Glauber dynamics of the hard-core gas on the square lattice

Every site of the square lattice (each site has 4 neighbours) has a particle (●) or none (○). A configuration's weight has a factor 0 per bond with both ends occupied and 1/2 per particle. At rate 1 each site is redrawn given the rest. Bound the generator's least nonzero decay rate Δ, for all large periodic systems whose sides are multiples of 6 cells.

All bounds and ranges are rounded outwards (lower limits down, upper ones up). The percentage width comes from the printed bounds.

Dobrushin's bound. A one-site difference between two coupled copies heals at rate 1. It spreads to a neighbour no faster than its influence, the total variation by which it changes that neighbour's law. So Δ ≥ 1 − Σ influence. Throughout, outside neighbours are treated as independent, even if shared or adjacent, which only adds cases. A site's law, as one neighbour (the partner) changes, with one row for each value of its odds:
other neighbours | odds ●:○ without the partner | P(●) if the partner is ●, ○ | influence
●●● | 0:1 | 0, 0 | 0
○○○ | 1:2 | 0, 1/3 | 1/3
Here 1 − (4·1/3) is −1/3, so it fails.

Pairs. Minus the generator is a sum H of projectors hₓ = 1 − (conditional average over site x), which commute unless adjacent, so H² ≥ H + Σ{h,h′} over bonds. Also {h,h′} ≥ −c(h + h′), with c the two sites' maximal correlation given the rest. The largest distinct values:
their odds without each other | joint weights | c²
1:2, 1:2 | [[0,1], [1,2]] | 1²/(1·3·1·3) = 1/9
So the largest c equals the largest influence, and this gains nothing on Dobrushin.

Clusters. A semidefinite program shares the products in H² among the bonds and the connected sets of k sites, so that each set's Σb{h,h′} + Σah is ≥ 0 for every boundary. Then Δ ≥ 1 − Σa, summed over the sets that contain a site.
k | shapes | boundary cases | Δ ≥ (each a constant) | Δ ≥ (each a depends on the neighbours) | unknowns in the latter | seconds
2 | 1 | 2 | fails (≈ −0.33) | fails (≈ −0.33) | 1 | 0.01
3 | 1 | 7 | fails (≈ −0.11) | fails (≈ −0.11) | 5 | 0.01
4 | 3 | 23 | 0.0460 | 0.0460 | 14 | 0.04
5 | 4 | 72 | 0.159 | 0.159 | 36 | 0.1
Without the positive products of non-neighbours, k = 5 gives none.

Upper bound. Δ ≤ ⟨H²⟩/⟨H⟩ for any test function. Take Σεₓuₓ, with u = 1, 0 on ●, ○ and ε alternating in sign. With dₓ = hₓuₓ, the ratio is 1 + 2Σ_bonds Re(ε*ε′)⟨dd′⟩/Σ_sites |ε|²⟨d²⟩. Each average lies between its extremes over all boundary conditions of a surrounding patch:
patch | ⟨d²⟩ | ⟨dd′⟩ | Δ ≤
8 sites (0.01 s) | 0.059 to 0.223 | 0.0089 to 0.0556 | 0.841
10 sites (0.01 s) | 0.059 to 0.203 | 0.0089 to 0.0556 | 0.825
14 sites (0.02 s) | 0.059 to 0.145 | 0.0089 to 0.0405 | 0.755
20 sites (0.3 s) | 0.079 to 0.145 | 0.0097 to 0.0225 | 0.733
Per cell, the last is 1 + (−4·0.0097)/(0.145). So 0.159 ≤ Δ ≤ 0.733, a width of 78% of the upper bound.